Cutting planes from counting electrons and coupling spins: the valence electrons of BeGa at 4.35 Å

BeGa, with its nuclei 4.35 Å apart along z. We keep 5 electrons in 8 localized ROHF/def2-SVP orbitals of the doublet, and freeze the other 30. Filled in the mean field: 1 = s(Ga), 2 = s(Be). Half filled: 3 = px(Ga). Empty: 4 = pz(Be), 5 = py(Ga), 6 = py(Be), 7 = px(Be), 8 = pz(Ga).

H = Σ h_pq E_pq + ½ Σ (pq|rs)(E_pq E_rs − δ_qr E_ps), where E_pq = a_p†a_q + b_p†b_q, and a and b annihilate up and down electrons. Our bounds are for this finite model, defined by these rounded integrals, with h_pq = h_qp, (pq|rs) = (qp|rs) = (rs|pq) and all others zero. Repulsion integrals under 2 were replaced by their mean field. All energies are in millihartree.
h11 = −1354, h22 = −1011, h33 = −992, h44 = −890, h55 = −1017, h66 = −868, h77 = −869, h88 = −1034, h12 = −10, h14 = 10, h18 = 44, h24 = −66, h28 = 14, h37 = 3, h48 = 17, h56 = −9
(11|11) = 367, (11|22) = 122, (11|33) = 306, (11|44) = 126, (11|55) = 323, (11|66) = 118, (11|77) = 119, (11|88) = 325, (22|22) = 338, (22|33) = 118, (22|44) = 340, (22|55) = 118, (22|66) = 338, (22|77) = 338, (22|88) = 130, (33|33) = 290, (33|44) = 121, (33|55) = 268, (33|66) = 115, (33|77) = 116, (33|88) = 270, (44|44) = 370, (44|55) = 121, (44|66) = 329, (44|77) = 329, (44|88) = 135, (55|55) = 317, (55|66) = 115, (55|77) = 115, (55|88) = 282, (66|66) = 366, (66|77) = 327, (66|88) = 126, (77|77) = 364, (77|88) = 126, (88|88) = 319
(13|13) = 62, (15|15) = 69, (18|18) = 70, (24|24) = 73, (26|26) = 72, (27|27) = 72, (28|28) = 3, (35|35) = 17, (38|38) = 17, (46|46) = 19, (47|47) = 19, (58|58) = 18, (67|67) = 19
(11|14) = −12, (11|24) = 22, (11|28) = −13, (11|37) = −11, (11|48) = 4, (22|14) = 6, (22|18) = −22, (22|24) = 3, (22|28) = 19, (22|37) = 9, (22|48) = 3, (33|14) = −9, (33|24) = 19, (33|28) = −10, (33|37) = −10, (33|48) = 2, (44|14) = 7, (44|18) = −24, (44|28) = 18, (44|37) = 9, (44|48) = 3, (55|14) = −10, (55|24) = 20, (55|28) = −11, (55|37) = −9, (55|48) = 3, (66|14) = 6, (66|18) = −20, (66|28) = 20, (66|37) = 9, (66|48) = 3, (66|56) = −2, (77|14) = 6, (77|18) = −20, (77|28) = 20, (77|37) = 10, (77|48) = 3, (88|14) = −8, (88|24) = 24, (88|28) = −13, (88|37) = −8, (88|48) = 3
(12|18) = −4, (12|24) = 3, (13|17) = −4, (13|27) = 4, (13|34) = −2, (13|47) = 2, (15|26) = 4, (15|45) = −3, (15|46) = 2, (18|24) = −7, (18|37) = −2, (23|27) = 3, (24|48) = 3, (26|58) = −2, (26|68) = 8, (27|38) = −2, (27|78) = 8

How far can a lower bound on the energy E of the lowest doublet be raised by linear inequalities that can be derived by hand, with no new matrix conditions? The variational 2-RDM (two-electron reduced density matrix) lower bound, or bootstrap, is a semidefinite program. Its unknowns are the one- and two-body moments (expectation values), and it minimizes ⟨H⟩ under conditions that the true state meets. The moments that it finds, the minimizer, need not be those of any state. They can be taken real, and averaged over spin rotations and the changes of orbitals' signs that leave H unchanged. For an open shell, averaging over rotations makes the program smaller but the bound weaker. We start with the sum rules ⟨N⟩ = 5, ⟨E_pq N⟩ = 5⟨E_pq⟩ and ⟨S²⟩ = ¾, and with ⟨O†O⟩ ≥ 0 for every O that removes two electrons (the P condition), adds two (Q) or moves one (G). At each step we try several further conditions, and keep the cheapest that gains at least half as much as the best.

For orbital 1, say, α1 = a1†a1, β1 = b1†b1, α1′ = 1 − α1, n1 = E11, m1 = 2 − n1, q1 = n1 − 1, S1 is its spin, and z1, s1 and d1 project on zero, single and double occupation. A configuration lists the number of electrons in each orbital. The upper bound comes from a truncated configuration-interaction (CI) trial state, here CI with at most one singly occupied orbital, at −3800.704. Its main configurations, with their weights rounded down, are 22100000 87.6%, 20120000 3.3%, 20100200 3.2%, 20100020 3.2%, 02102000 1.1%, 02100002 1.0%. We build several such states with the help of full CI, which is affordable here, and pick one with a small error. Full CI also guides the search, by showing how much is left to gain. Numbers are computed in floating point unless they are called proved. Proved bounds are rounded outwards. Unproved energies and gains can be off by 1 in their last digit, as we round them so that they add up. Working uses the printed numbers, an expectation value given without working uses the unrounded moments, and a 0 may be a small number rounded.

Step 1. P, Q and G give −3807.979, which leaves a gap of 7.275. We show a few of the moments, rounded, in units of 10⁻⁴. We mostly pick ones that differ a lot from the trial state's, or that a test below depends on.
moment | meaning | trial state | minimizer
q3 | excess electrons in px(Ga) | 2 | −3201
s3 | px(Ga) singly occupied | 9998 | 6750
q3n5 | excess electrons in px(Ga) times electrons in py(Ga) | 0 | −1586
q3n8 | excess electrons in px(Ga) times electrons in pz(Ga) | 0 | −1455
S1·S3 | spin correlation of s(Ga) and px(Ga) | 0 | 118
S1·S5 | spin correlation of s(Ga) and py(Ga) | 0 | 65
E31² | a pair from s(Ga) to px(Ga) | 0 | −951
Against the trial state, the minimizer changes the terms of H that move no electrons by +11.79. Among the others, it saves most on moving a pair from s(Ga) to px(Ga) (−5.90), then an electron from pz(Be) to pz(Ga) (−3.31).

To find the numbered tests, we scan thousands of simple inequalities at the minimizer, and pick a few that it breaks, favouring short ones with a large estimated gain.

(1) X = β3 + β5 + α8 − α1′ takes integer values, so X(X − 1) ≥ 0.
⟨½X(X − 1)⟩ = ⟨α1′ − α1′β3 − α1′β5 − α1′α8 + β3β5 + β3α8 + β5α8⟩ = 401 − 201 − 248 − 234 + 47 + 37 + 87 = −111, which is impossible. The trial state gives 0.

(2) While s(Ga) holds one electron, the other orbitals have spin 0 or 1, to make ½ in all. Then S1·S = ½(S² + S1² − (S − S1)²) is ¾ or −¼. So S1·S ≤ ¾ s1.
⟨S1·S⟩ = ⟨¾ s1 + S1·S2 + S1·S3 + S1·S4 + S1·S5 + S1·S6 + S1·S7 + S1·S8⟩ = ¾(16) + (−3) + 118 + (−13) + 65 + (−8) + (−6) + 65 = 230
⟨¾ s1 − S1·S⟩ = ¾(16) − 230 = −218, which is impossible. The trial state gives 0.

(3) X = m1 − q3 − n5 − n8, or 3 less the electrons in s(Ga), px(Ga), py(Ga) and pz(Ga), takes integer values, so X² ≥ X.
⟨X⟩ = ⟨m1 − q3 − n5 − n8⟩ = 802 − (−3201) − 1727 − 1677 = 599
⟨X²⟩ = ⟨1 + m1 + n5 + n8 + 2 z1 − s3 + 2 d5 + 2 d8 − 2 m1q3 − 2 m1n5 − 2 m1n8 + 2 q3n5 + 2 q3n8 + 2 n5n8⟩ = 10000 + 802 + 1727 + 1677 + 2(393) − 6750 + 2(143) + 2(161) − 2(−153) − 2(903) − 2(1021) + 2(−1586) + 2(−1455) + 2(518) = 262
⟨½X(X − 1)⟩ = ½(262) − ½(599) = −168.5, which is impossible. The trial state gives 1.8.

A triangle inequality says that the probabilities of an occupation pattern on three spin orbitals and of its opposite have a nonnegative sum.
A condition's cost is its number of Lagrange multipliers: one for an equation or inequality, and r(r + 1)/2 for each spin block with r rows, which makes 6304 for P, Q and G. Its gain is the rise in the bound when we add it and solve again.
condition | cost | gain
(1) alone | 1 | 0.878
(2) alone | 1 | 1.220
(3) alone | 1 | 0.925
(1), (2) and (3) | 3 | 2.627
(2) for every choice of orbitals | 8 | 1.668
all triangle inequalities | 1120 | 1.332
We keep (1), (2) and (3), and the gap falls to 4.648.

Step 2.
moment | meaning | trial state | minimizer
q3 | excess electrons in px(Ga) | 2 | −2320
s3 | px(Ga) singly occupied | 9998 | 7657
z1 | s(Ga) empty | 247 | 324
S1·S8 | spin correlation of s(Ga) and pz(Ga) | 0 | 42
E31² | a pair from s(Ga) to px(Ga) | 0 | −621

(4) W = 2 S1·S4 − S1·S8 vanishes unless s(Ga) has an unpaired electron. If only orbital 4 has one too, W ≥ −3/2, and if only 8 has, W ≥ −¼. If both have, W is ¼ in the quartet and −¼ ± ½√7 in the doublets. So, rounding down, W ≥ −(13/8) s1.
⟨(13/8) s1 + 2 S1·S4 − S1·S8⟩ = (13/8)(10) + 2(−16) − 42 ≈ −58, which is impossible. The trial state gives 0.

(5) The spin of pz(Ga) can couple to s(Ga) only while that holds one electron, and S1·S8 is −¾ in a singlet and ¼ in a triplet. So S1·S8 ≤ ¼ s1.
⟨¼ s1 − S1·S8⟩ = ¼(10) − 42 = −39.5, which is impossible. The trial state gives 0.

(6) The spin of s(Ga) can't pair fully with px(Ga) and pz(Be) at once. They have spin j ≤ 1, and its product with a spin ½ is at least −(j + 1)/2. So S1·(S3 + S4) ≥ −s1.
⟨s1 + S1·S3 + S1·S4⟩ = 10 + (−29) + (−16) = −35, which is impossible. The trial state gives 0.

condition | cost | gain
(4) alone | 1 | 0.111
(5) alone | 1 | 0.060
(6) alone | 1 | 0.026
(4), (5) and (6) | 3 | 0.111
(5) for every choice of orbitals | 56 | 0.189
(6) for every choice of orbitals | 168 | 0.145
(4) for every choice of orbitals | 336 | 0.174
all triangle inequalities | 1120 | 0.200
We keep (4) alone, and the gap falls to 4.537.

Step 3.
moment | meaning | trial state | minimizer
q3 | excess electrons in px(Ga) | 2 | −2257
s3 | px(Ga) singly occupied | 9998 | 7722
m1n5 | holes in s(Ga) times electrons in py(Ga) | 498 | 872
S2·S3 | spin correlation of s(Be) and px(Ga) | 0 | 157
E31² | a pair from s(Ga) to px(Ga) | 0 | −600

(7) X = n5 + n8 − m1, the electrons in s(Ga), py(Ga) and pz(Ga) less 2, takes integer values, so X² ≥ X.
⟨X⟩ = ⟨n5 + n8 − m1⟩ = 1013 + 1675 − 648 = 2040
⟨X²⟩ = ⟨m1 + n5 + n8 + 2 z1 + 2 d5 + 2 d8 − 2 m1n5 − 2 m1n8 + 2 n5n8⟩ = 648 + 1013 + 1675 + 2(322) + 2(145) + 2(132) − 2(872) − 2(692) + 2(186) = 1778
⟨½X(X − 1)⟩ = ½(1778) − ½(2040) = −131, which is impossible. The trial state gives 0.7.

(8) X = β5 + α8 − α1′ takes integer values, so X(X − 1) ≥ 0.
⟨½X(X − 1)⟩ = ⟨α1′ − α1′β5 − α1′α8 + β5α8⟩ = 324 − 224 − 175 + 31 = −44, which is impossible. The trial state gives 0.2.

(9) W = S2·S8 − 2 S2·S3 vanishes unless s(Be) has an unpaired electron. If only orbital 8 has one too, W ≥ −¾, and if only 3 has, W ≥ −½. If both have, W is −¼ in the quartet and ¼ ± ½√7 in the doublets. So, rounding down, W ≥ −(9/8) s2.
⟨(9/8) s2 + S2·S8 − 2 S2·S3⟩ = (9/8)(18) + (−22) − 2(157) ≈ −316, which is impossible. The trial state gives 0.

condition | cost | gain
(7) alone | 1 | 0.027
(8) alone | 1 | 0.045
(9) alone | 1 | 0.023
(7) for every choice of orbitals | 56 | 0.027
(5) for every choice of orbitals | 56 | 0.082
(8) for every choice of orbitals | 168 | 0.045
(9) for every choice of orbitals | 336 | 0.087
all triangle inequalities | 1120 | 0.107
We keep (5) for every choice of orbitals, and the gap falls to 4.455.

Step 4.
moment | meaning | trial state | minimizer
q3 | excess electrons in px(Ga) | 2 | −2082
s3 | px(Ga) singly occupied | 9998 | 7901
m1m2 | holes in s(Ga) times holes in s(Be) | 99 | 740
S3·S5 | spin correlation of px(Ga) and py(Ga) | 0 | 86
E31² | a pair from s(Ga) to px(Ga) | 0 | −552
Against the trial state, the minimizer changes the terms of H that move no electrons by +9.79. Among the others, it saves most on moving a pair from s(Ga) to px(Ga) (−3.42), then an electron from pz(Be) to pz(Ga) (−2.83), then an electron from s(Be) to pz(Ga) (−1.46).

(10) While py(Ga) holds one electron, the other orbitals have spin 0 or 1, to make ½ in all. Then S5·S = ½(S² + S5² − (S − S5)²) is ¾ or −¼. So S5·S ≤ ¾ s5.
⟨S5·S⟩ = ⟨¾ s5 + S1·S5 + S2·S5 + S3·S5 + S4·S5 + S5·S6 + S5·S7 + S5·S8⟩ = ¾(550) + 1 + 3 + 86 + (−9) + (−2) + 5 + 46 = 542.5
⟨¾ s5 − S5·S⟩ = ¾(550) − 542.5 = −130, which is impossible. The trial state gives 0.

(11) X = α1′ + α4 + β6 + β7 − β2′ takes integer values, so X(X − 1) ≥ 0.
⟨½X(X − 1)⟩ = ⟨β2′ − α1′β2′ + α1′α4 + α1′β6 + α1′β7 − β2′α4 − β2′β6 − β2′β7 + α4β6 + α4β7 + β6β7⟩ = 1053 − 185 + 99 + 13 + 40 − 383 − 352 − 364 + 17 + 15 + 7 = −40, which is impossible. The trial state gives 0.9.

condition | cost | gain
(10) alone | 1 | 0.046
(11) alone | 1 | 0.133
(10) for every choice of orbitals | 8 | 0.328
(9) for every choice of orbitals | 336 | 0.014
all triangle inequalities | 1120 | 0.061
We keep (10) for every choice of orbitals, and the gap falls to 4.127.

In one more step we solve with 3 conditions, but the one that we would keep narrows the gap by under 1%. We stop without it.

Erdahl's T1 condition is ⟨O†O + OO†⟩ ≥ 0 for any sum O of products of three annihilators. The three-body terms cancel. T2 is like T1, but for products of a creator followed by two annihilators. T2′ extends T2 by letting each of its two squares add its own single annihilators, on any of the same orbitals, to O.
These four additions cost 68, and close 43% of the gap. Leaving out each addition in turn would lose 1.211, 0.000, 0.098 and 0.328. So (4) could now be dropped. For comparison, P, Q and G would leave 5.789 with all of T1 at a cost of 15792, or 1.023 with all of T2′ at a cost of 164856. On top of all of T2′, our inequalities would still gain 0.288, so it doesn't imply them all.

For the member of the multiplet with Sz = S, which S₊ annihilates, instead of the average over rotations, P, Q and G alone would cost 18200 and leave an energy gap of 3.483.

For the conditions that we kept, the Lagrange multipliers write H as a constant plus terms with nonnegative expectation values (a sum-of-squares certificate, too long to print). Rounding them and the trial state, checking in exact arithmetic and rounding the result outwards proves −3804.832 ≤ E ≤ −3800.704.
Evaluating the certificate in the trial state shows where the remaining gap is, rounded so as to add up: 0.843 in P, 0.440 in Q, 2.824 in G, 0.018 in (1), (2) and (3) and 0.002 in (5) for every choice of orbitals. The other conditions have under 0.001 each. Full CI gives −3801.268, so 0.564 of the gap is the trial state's own error.